Size consistency of a 2-RDM bound: 4 electrons in 3 orbitals of fulminic acid, far from 5 electrons in 4 orbitals of the radical O[C]=CO with its O1–C2 bond stretched to 2.20 Å

A. Fulminic acid (CHNO, SMILES C#[N+][O-]). Bond lengths in Å: C–N 1.15; N–O 1.18. We keep 4 electrons in 3 localized RHF/cc-pVDZ orbitals, and freeze the other 18. Filled in the mean field: 1 = π(C–N), 2 = p(O). Empty: 3 = π*(C–N–O).

B. The radical C₂H₃O₂ (SMILES O[C]=CO, with its heavy atoms numbered from the left), with its O1–C2 bond stretched from 1.32 to 2.20 Å. We keep 5 electrons in 4 localized ROHF/6-31G orbitals of the doublet, and freeze the other 26. Filled in the mean field: 4 = sp(C2), 5 = p(O1). Half filled: 6 = p′(O1). Empty: 7 = p(C2).

H = Σ h_pq E_pq + ½ Σ (pq|rs)(E_pq E_rs − δ_qr E_ps), where E_pq = a_p†a_q + b_p†b_q, and a and b annihilate up and down electrons. Our bounds are for this finite model, defined by these rounded integrals, with h_pq = h_qp, (pq|rs) = (qp|rs) = (rs|pq) and all others zero. All energies are in millihartree.
h11 = −1753, h22 = −1831, h33 = −1322, h44 = −1973, h55 = −2511, h66 = −2517, h77 = −1619, h12 = −186, h13 = 208, h23 = −46, h45 = −26, h46 = −167, h47 = −95, h56 = −4, h57 = 64, h67 = 76
(11|11) = 545, (11|22) = 326, (11|33) = 515, (22|22) = 686, (22|33) = 388, (33|33) = 523, (44|44) = 631, (44|55) = 273, (44|66) = 299, (44|77) = 552, (55|55) = 768, (55|66) = 693, (55|77) = 261, (66|66) = 771, (66|77) = 278, (77|77) = 618
(12|12) = 20, (13|13) = 142, (23|23) = 80, (45|45) = 3, (46|46) = 29, (47|47) = 86, (56|56) = 38, (57|57) = 11, (67|67) = 13
(11|12) = 8, (11|13) = −49, (11|23) = −69, (22|12) = 39, (22|13) = −75, (22|23) = 136, (33|12) = 10, (33|13) = −42, (33|23) = −43, (44|45) = 3, (44|46) = −62, (44|47) = 10, (44|56) = 5, (44|57) = 24, (44|67) = 22, (55|45) = −2, (55|46) = 76, (55|47) = 28, (55|56) = −3, (55|57) = −57, (55|67) = −54, (66|45) = −2, (66|46) = 84, (66|47) = 23, (66|56) = −3, (66|57) = −47, (66|67) = −62, (77|45) = 7, (77|46) = −51, (77|47) = 20, (77|56) = 8, (77|57) = 29, (77|67) = 24
(12|13) = −49, (12|23) = 9, (13|23) = −13, (45|47) = 9, (45|56) = 7, (45|57) = 1, (45|67) = −1, (46|47) = 13, (46|56) = −2, (46|57) = −12, (46|67) = −16, (47|56) = 1, (47|57) = 2, (47|67) = −15, (56|57) = −3, (56|67) = −3, (57|67) = 8

A and B are so far apart that they don't interact, but we treat them as one system, so N = 9. Does the error of a lower bound add over the two, and how cheaply can we bound the energy E of the lowest doublet to within 0.07, using no density matrix that covers a whole molecule? The variational 2-RDM (two-electron reduced density matrix) lower bound, or bootstrap, is a semidefinite program. Its unknowns are the one- and two-body moments (expectation values), and it minimizes ⟨H⟩ under conditions that the true state meets. The moments that it finds, the minimizer, need not be those of any state. They can be taken real, and averaged over spin rotations, the changes of orbitals' signs that leave H unchanged and a common phase of A's orbitals. For an open shell, averaging over rotations makes the program smaller but the bound weaker. We start with the sum rules ⟨N⟩ = 9, ⟨E_pq N⟩ = 9⟨E_pq⟩ and ⟨S²⟩ = ¾, and with ⟨O†O⟩ ≥ 0 for every O that removes two electrons (the P condition), adds two (Q) or moves one (G). At each step we try further conditions, going on to larger ones, up to a limit, if none gains much. We shortlist them by their results, and from that list keep the cheapest that meets the target, or else the cheapest that gains at least two thirds as much as the best.

For orbital 1, say, α1 = a1†a1, β1 = b1†b1, α1′ = 1 − α1, n1 = E11, m1 = 2 − n1, q1 = n1 − 1, S1 is its spin, and z1, s1 and d1 project on zero, single and double occupation. A configuration lists the number of electrons in each orbital. The upper bound comes from a trial state, here the lowest doublet eigenvector, at −11802.821. Its main configurations, with their weights rounded down, are 2202210 89.7%, 2201211 2.5%, 0222210 2.0%, 2200212 1.9%, 2201121 1.2%, 2202120 0.52%. Numbers are computed in floating point unless they are called proved. Proved bounds are rounded outwards. Unproved energies and gains can be off by 1 in their last digit, as we round them so that they add up. Working uses the printed numbers, an expectation value given without working uses the unrounded moments, and a 0 may be a small number rounded.

The best way to share the electrons is A with 4 electrons and spin 0, at −4700.836, and B with 5 electrons and spin ½, at −7101.985. On each alone, P, Q and G leave gaps of 0.000 and 1.036, which add up to 1.036. H has no terms that link A and B, so equally good minimizers can differ in the moments that do, and a difference or violation there may cost no energy.

Step 1. P, Q and G give −11804.669, which leaves a gap of 1.848. We show a few of the moments, rounded, in units of 10⁻⁴. We mostly pick ones that differ a lot from the trial state's, or that a test below depends on.
moment | meaning | trial state | minimizer
z1 | π(C–N) of A empty | 218 | 223
m5n7 | holes in p(O1) of B times electrons in p(C2) of B | 143 | 302
S1·S6 | spin correlation of π(C–N) of A and p′(O1) of B | 0 | 115
S3·S6 | spin correlation of π*(C–N–O) of A and p′(O1) of B | 0 | 132
S4·S6 | spin correlation of sp(C2) of B and p′(O1) of B | −126 | −299
E64 | an electron from sp(C2) of B to p′(O1) of B | 863 | 994
E76 | an electron from p′(O1) of B to p(C2) of B | 662 | 779
Against the trial state, the minimizer changes the terms of H that move no electrons by +6.92. Among the others, it saves most on moving an electron from sp(C2) of B to p′(O1) of B (−3.04), then an electron from p′(O1) of B to p(C2) of B (−1.38), then a pair from sp(C2) of B to p(C2) of B (−1.19).

From the trial state to the minimizer, A's mean number of electrons goes 4.0000 → 3.9980, its variance 0.0000 → 0.0003 and its squared spin 0.0000 → 0.0018. A's energy changes by +0.275, and B's by −2.123.

To find the numbered tests, we scan thousands of simple inequalities at the minimizer, and pick a few that it breaks, favouring short ones with a large estimated gain. For contrast, we sometimes add one that it meets.

(1) The spin of p′(O1) of B can couple to π(C–N) of A only while that holds one electron, and S1·S6 is −¾ in a singlet and ¼ in a triplet. So S1·S6 ≤ ¼ s1.
⟨¼ s1 − S1·S6⟩ = ¼(46) − 115 = −103.5, which is impossible. The trial state gives 9.2.

(2) X = α6 + α7 − α4′ − α5′ takes integer values, so X(X − 1) ≥ 0.
⟨½X(X − 1)⟩ = ⟨α4′ + α5′ + α4′α5′ − α4′α6 − α4′α7 − α5′α6 − α5′α7 + α6α7⟩ = 454 + 169 + 72 − 412 − 321 − 164 − 120 + 214 = −108, which is impossible. The trial state gives 0.

Erdahl's T1 condition is ⟨O†O + OO†⟩ ≥ 0 for any sum O of products of three annihilators. The three-body terms cancel. T2 is like T1, but for products of a creator followed by two annihilators. T2′ extends T2 by letting each of its two squares add its own single annihilators, on any of the same orbitals, to O. Braces limit O to some orbitals. Three sets in braces give the orbitals for each of O's three factors. Doublet or quartet limits O to that spin. We can ask that a few orbitals have a positive reduced density matrix, with only the electron numbers and spins that the other orbitals can complete. Its higher moments are new unknowns, shared with any other condition on those orbitals.
A condition's cost is its number of Lagrange multipliers: one for an equation or inequality, and r(r + 1)/2 for each spin block with r rows, which makes 3724 for P, Q and G. Its least eigenvalue is that of its matrix at the current minimizer, in the moments' units, with a row for each distinct product of operators. Its gain is the rise in the bound when we add it and solve again. A density matrix has a row for each allowed state. Higher moments are chosen to make the least eigenvalue as large as possible, even where kept conditions share them.
We usually include T1 or T2 on one whole molecule, drawn at random. To search for good orbitals for another condition, we estimate the gains of many choices, solve with up to three of the most promising, and list the best. Other candidates may just take the orbitals of a numbered test. In all we solve with 18 conditions, and list 9.
condition | cost | least eigenvalue | gain
(2) alone | 1 | – | 0.640
density matrix of {1,6} | 15 | −52 | 0.104
T1 on {4,6,7} | 37 | −66 | 0.378
(1) for every choice of orbitals | 42 | – | 0.400
quartet T1 on {1,4,5,6,7} | 55 | −111 | 0.737
quartet T2 on {4,7}†{4,6,7}{5,6,7} | 78 | −109 | 0.630
T2′ on {3,6} | 81 | −178 | 0.124
quartet T2 on {4,5,6,7} | 300 | −131 | 0.866
T2 on {1,2,3} | 423 | −4.4 | 0.127
We keep (2) alone, and the gap falls to 1.208.

Step 2. The unit is now 10⁻⁵.
moment | meaning | trial state | minimizer
m1n3 | holes in π(C–N) of A times electrons in π*(C–N–O) of A | 9476 | 9556
m2n3 | holes in p(O) of A times electrons in π*(C–N–O) of A | 2507 | 2594
n3m4 | electrons in π*(C–N–O) of A times holes in sp(C2) of B | 530 | 9438
n3n7 | electrons in π*(C–N–O) of A times electrons in p(C2) of B | 520 | 9844
E74² | a pair from sp(C2) of B to p(C2) of B | −27862 | −29382

A's mean number of electrons goes 4.0000 → 3.9989, its variance 0.0000 → 0.0002 and its squared spin 0.0000 → 0.0002. A's energy changes by +0.028, and B's by −1.236.

(3) X = α1′ + α2′ − α3 takes integer values, so X(X − 1) ≥ 0.
⟨½X(X − 1)⟩ = ⟨α3 + α1′α2′ − α1′α3 − α2′α3⟩ = 3014 + 9 − 2389 − 655 = −21, which is impossible. The trial state gives 0.

We solve with 14 conditions, and list 8.
condition | cost | least eigenvalue | gain
(3) alone | 1 | – | 0.077
(3) for every choice of orbitals | 35 | – | 0.077
T1 on {1,2,3} | 37 | −30 | 0.135
quartet T1 on {3,4,5,6,7} | 55 | −273 | 0.106
quartet T2 on {4,5,6}†{4,6,7}{5,6,7} | 171 | −287 | 0.120
quartet T2 on {4,5,6,7} | 300 | −556 | 0.233
T1 on {2,4}{3,7}{1,5,6} | 378 | −226 | 0.192
T2 on {4,5,6,7} | 2380 | −715 | 0.971
We keep T2 on {4,5,6,7}, and the gap falls to 0.237.

Step 3.
moment | meaning | trial state | minimizer
m1n3 | holes in π(C–N) of A times electrons in π*(C–N–O) of A | 9476 | 9555
m2n3 | holes in p(O) of A times electrons in π*(C–N–O) of A | 2507 | 2591
n3m4 | electrons in π*(C–N–O) of A times holes in sp(C2) of B | 530 | 6600
n3n7 | electrons in π*(C–N–O) of A times electrons in p(C2) of B | 520 | 6673
E32² | a pair from p(O) of A to π*(C–N–O) of A | −13018 | −13326

A's mean number of electrons goes 4.0000 → 3.9990, its variance 0.0000 → 0.0001 and its squared spin 0.0000 → 0.0002. A's energy changes by +0.0135, and B's by −0.2506.

(4) An orbital that is empty or doubly occupied acts as a spin ½ (Anderson's pseudospin), which adding a pair flips. W = ¼[(n3 − 1)(n7 − 1) + (E37² + E73²)] is a product of the pseudospins of π*(C–N–O) of A and p(C2) of B. It is ¼ or −¾ if neither is singly occupied, and otherwise 0. So W ≤ ¼(1 − s7).
⟨¼(1 − s7) − W⟩ = ⟨¼ n3 + ½ d7 − ¼ n3n7 − ½ E73²⟩ = ¼(6025) + ½(2222) − ¼(6673) − ½(0) = 949, so it holds. The trial state gives 2472.

(5) This tests the amplitude for moving an electron from π(C–N) of A to p(O) of A with the T1 operators u = a1a2b3, v = a1b2a3 and w = a1b1a3, writing (u,v) for ⟨u†v + vu†⟩.
(u,u) = ⟨α1α2β3 + α1′α2′β3′⟩ = ⟨β3 + α1′α2′ − α1′β3 − α2′β3⟩ = 3012 + 10 − 2389 − 641 = −8, which is already impossible
(v,v) = ⟨α1β2α3 + α1′β2′α3′⟩ = ⟨α3 + α1′β2′ − α1′α3 − β2′α3⟩ = 3012 + 194 − 2389 − 641 = 176
(w,w) = ⟨α1β1α3 + α1′β1′α3′⟩ = ⟨α3 + α1′β1′ − α1′α3 − β1′α3⟩ = 3012 + 2209 − 2389 − 2389 = 443
(u,v) = ⟨−a2†b3†b2a3⟩ = −13
(u,w) = ⟨−a2†b3†b1a3⟩ = −4
(v,w) = ⟨−b2†b1α1′ + b2†b1α3⟩ = −632 + 918 = 286
For O = 4u + 3v − 2w, (O,O) = 16(−8) + 9(176) + 4(443) + 24(−13) − 16(−4) − 12(286) = −452, which is impossible. The trial state gives 119. Mixing in 452/571 ≈ 79% of the trial state would repair it, so alone it can close at most that much of the gap.

We solve with 14 conditions, and list 6.
condition | cost | least eigenvalue | gain
(5) alone | 1 | – | 0.051
T1 on {1,2,3} | 37 | −29 | 0.134
T2′ on {1,3} | 81 | −1.6 | 0.003
quartet T1 on {1,2,3,4,5,6} | 210 | −21 | 0.077
quartet T2 on {1,2,3,5} | 300 | −9.6 | 0.030
quartet T2 on {4,5,6,7} | 300 | 26 | 0.000
The last addition has cut the gain of quartet T2 on {4,5,6,7} from 0.233 to 0.000. We keep T1 on {1,2,3}, and the gap falls to 0.103.

Step 4.
moment | meaning | trial state | minimizer
q6 | excess electrons in p′(O1) of B | 2078 | 2260
m4q6 | holes in sp(C2) of B times excess electrons in p′(O1) of B | 1853 | 1969
n3m4 | electrons in π*(C–N–O) of A times holes in sp(C2) of B | 530 | 4476
n3n7 | electrons in π*(C–N–O) of A times electrons in p(C2) of B | 520 | 4630
E64 | an electron from sp(C2) of B to p′(O1) of B | 8631 | 8746
Against the trial state, the minimizer changes the terms of H that move no electrons by +0.471. Among the others, it saves most on moving an electron from sp(C2) of B to p′(O1) of B (−0.200), then an electron from p′(O1) of B to p(C2) of B (−0.115), then a pair from sp(C2) of B to p(C2) of B (−0.098).

A's mean number of electrons goes 4.0000 → 4.0000, its variance 0.0000 → 0.0000 and its squared spin 0.0000 → 0.0000. A's energy changes by +0.0099, and B's by −0.1125.

(6) X = q6 + n7 − m4, the electrons in sp(C2) of B, p′(O1) of B and p(C2) of B less 3, takes integer values, so X² ≥ X.
⟨X⟩ = ⟨q6 + n7 − m4⟩ = 2260 + 8770 − 8857 = 2173
⟨X²⟩ = ⟨1 + m4 + n7 + 2 z4 − s6 + 2 d7 − 2 m4q6 − 2 m4n7 + 2 q6n7⟩ = 100000 + 8857 + 8770 + 2(2201) − 97124 + 2(2223) − 2(1969) − 2(12745) + 2(1108) = 2139
⟨½X(X − 1)⟩ = ½(2139) − ½(2173) = −17, which is impossible. The trial state gives 11.8.

We solve with 30 conditions, and list 12. From a long list like this one we also drop some at random, but never the best of all.
condition | cost | least eigenvalue | gain
(6) for every choice of orbitals | 35 | – | 0.002
quartet T1 on {1,2,3,4,5,6} | 210 | 0.31 | 0.000
T1 on {4,5,6,7} | 220 | −16 | 0.025
quartet T2 on {1,2,3,7} | 300 | −0.61 | 0.001
T2 on {1,2,3}†{1,2}{1,2,3} | 345 | −0.51 | 0.002
quartet T2 on {2,3,7}†{1,3,6,7}{2,3,6,7} | 465 | −1.0 | 0.001
density matrix of {2,3,5,6} | 847 | −0.02 | 0.001
T1 on {1,4,5,6,7} | 875 | −16 | 0.025
T1 on {1,2,4,5,6,7} | 2695 | −16 | 0.025
T2′ on {4,5,6,7} | 2928 | −56 | 0.102
quartet T2 on {1,2,3,5,6,7} | 4095 | −13 | 0.001
all of T1 | 6958 | −16 | 0.025
We keep T2′ on {4,5,6,7}, and the gap falls to 0.001.

In place of our additions, the density matrices of {1,2,3} and {4,5,6,7} would treat each molecule exactly, cost 951 and leave 0.000. Since H conserves A's number of electrons, we could also fix it with further sum rules, and take the least of the bounds for all possible numbers. For those nearest the trial state's, P, Q and G alone then give −11321.341 for 3, −11804.400 for 4 and −11106.797 for 5.

Our four additions cost 5346, and meet the target. Leaving out each addition in turn would lose 0.001, 0.000, 0.091 and 0.102. So T2 on {4,5,6,7}, the costliest that the target can spare, could now be dropped, which would save 2380 and leave a gap of 0.001. For comparison, P, Q and G would leave 0.435 with all of T1 at a cost of 6958, or 0.001 with all of T2′ at a cost of 74781.

For the member of the multiplet with Sz = S, which S₊ annihilates, instead of the average over rotations, P, Q and G alone would cost 10675 and leave an energy gap of 0.261.

For the conditions that we kept, the Lagrange multipliers write H as a constant plus terms with nonnegative expectation values (a sum-of-squares certificate, too long to print). Rounding them and the trial state, checking in exact arithmetic and rounding the result outwards proves −11802.822 ≤ E ≤ −11802.820.
Evaluating the certificate in the trial state shows where the remaining gap is, rounded so as to add up: 0.001 in T2′ on {4,5,6,7}. The other conditions have under 0.001 each.